Rotational levels of ¹²¹Sb³²S⁺ up to J = 80

For the ¹Σ⁺ state of ¹²¹Sb³²S⁺, let ρ = r/(2.172 Å) > 0 be the scaled bond length and z = 1 − 1/ρ. At rotational quantum number J, in cm⁻¹,

H_J = 0.1413(−d²/dρ² + J(J + 1)/ρ²) + V, V = 502100z² − 681000z³ − 1115000z⁴ + 306000z⁵ + 50000000z⁶.

The constant B = 0.1413 belongs to the reduced mass 25.286 u. V was fitted to CCSD(T)/def2-TZVPP energies from 1.95 to 2.44 Å (rms error 3 cm⁻¹ about its unrounded minimum) and made to keep a single well outside that range; the rounded numbers define H_J.

Bound the lowest eigenvalue E(J) for J ≤ 80, and the rotational constant B₀ = 0.1413⟨1/ρ²⟩ of the J = 0 state. All claims are about this model, not about experiment.

Bounds, including the coefficients of linear ones, the range of B₀'s percentage change and any figure marked "at least", are rounded outwards (lower ones down, upper ones up). Gaps and percentages come from the printed numbers.

By Sturm's theorem V ≥ 397200z² for all z < 1. The right side is Kratzer's potential, 397200/ρ² − 794400/ρ + 397200. Its 1/ρ² term joins the centrifugal one, leaving a Coulomb problem at any J. With g = 397200/0.1413 = 2811040.34 and n = ½ + √(g + (J + ½)²),

E(J) ≥ 397200·(1 − g/n²).

At J = 0, n = 1677.115815 and E ≥ 236.8; at J = 80, n = 1679.047166 and E ≥ 1149.5. The curve 400000(z − 0.0006)² − 1, also under V and with its own g = 2830856.33, gives a lower bound β on the next level when n is raised by 1.

Trial functions ρ^p exp(−bρ) have rational moments. For J = 0 take p = 1882 and b = 1880, so that (3764 − k)⟨zᵏ⁺¹⟩ = (4 − 2k)⟨zᵏ⟩ + k⟨zᵏ⁻¹⟩ and ⟨z⟩ = 0.00106, ⟨z²⟩ = 0.000266310, ⟨z³⟩ = 5.65×10⁻⁷, ⟨z⁴⟩ = 2.12×10⁻⁷, ⟨z⁵⟩ = 3.75×10⁻¹⁰ and ⟨z⁶⟩ = 2.82×10⁻¹⁰. The kinetic energy is 0.1413·1880²/3763 = 132.716 and ⟨V⟩ = 133.714 − 0.385 − 0.237 + 0.0001 + 0.014. The sum ε, rounded up below, is an upper bound, and with the variance σ² Temple's lower bound is ε − σ²/(β − ε).

J | Kratzer's bound | p | b | ε | σ² | β | Temple's bound
0 | 236.8 | 1882 | 1880 | 265.83 | 51.9 | 710.4 | 265.70
20 | 296.1 | 1882.24 | 1880 | 325.06 | 51.9 | 769.5 | 324.93
40 | 468.2 | 1879.9 | 1877 | 497.02 | 52.3 | 941.1 | 496.89
60 | 752.8 | 1878 | 1874 | 781.48 | 52.7 | 1224.9 | 781.35
80 | 1149.5 | 1875.46 | 1870 | 1178.05 | 53.0 | 1620.4 | 1177.92

At J = 80 the gap between the bounds, relative to the rotational energy 912.2, is 3.1% with Kratzer's curve (200 ms) and 0.014% with Temple's (70 ms, given β). Mixing in the powers ρ^(p−2) to ρ^(p+2) gives [1178.015654, 1178.015690], or 3.9×10⁻⁶% (4 ms, given β, p and b), and with ρ^(p−4) to ρ^(p+4) the gap is 1.1×10⁻⁷% (6 ms). Those nine functions give 265.790533 ≤ E(0) ≤ 265.790534, 325.017919 ≤ E(20) ≤ 325.017920, 496.979482 ≤ E(40) ≤ 496.979483, 781.441291 ≤ E(60) ≤ 781.441292 and 1178.015683 ≤ E(80) ≤ 1178.015684.

H_J is linear in λ = J(J + 1), so E is a minimum of linear functions and concave in λ. It lies above the chord from λ = 0 to 6480, and below the line given by the J = 0 trial function, whose ⟨1/ρ²⟩ is 3760²/(3764·3763). For all 81 values of J at once,

265.79 + 0.140775λ ≤ E(J) ≤ 265.83 + 0.141038λ.

At J = 40 (λ = 1640) this reads 496.661 ≤ E ≤ 497.13232. The chord loses 0.32 there, against 29 for Kratzer's curve.

B₀ is the slope at λ = 0, so it lies between the slopes of the chords on either side. The operator is just as well defined for the unphysical λ = ±¼. Thirteen functions give E ≥ 265.7552747465 at λ = −¼, E ≤ 265.7905333375 at 0 and E ≥ 265.8257919232 at ¼, so 0.141034342 ≤ B₀ ≤ 0.141034364. Zero-point motion thus changes the rotational constant of ¹²¹Sb³²S⁺ by −0.1881% to −0.1879%. Dunham's first-order estimate, with ω = 2√(0.1413·502100) and a₁ = −681000/502100 − 2, is B + 3B²(1 + a₁)/ω = 0.141035064, too high by at least 7.0×10⁻⁷.

Concavity also makes the rigid rotor E(0) + B₀λ an upper bound. Its certified excess, beside the usual centrifugal estimate (0.1413²/502100)λ², is:

J | excess | estimate
20 | [0.007036, 0.007048] | 0.0070144
40 | [0.107370, 0.107409] | 0.106950
60 | [0.534932, 0.535016] | 0.53267
80 | [1.67738, 1.67753] | 1.66972

At J = 80 the estimate is too low by at least 0.0076.

Gaps and ratios use the printed bounds unless stated. Intermediate decimals and uncertified values are each rounded from full precision.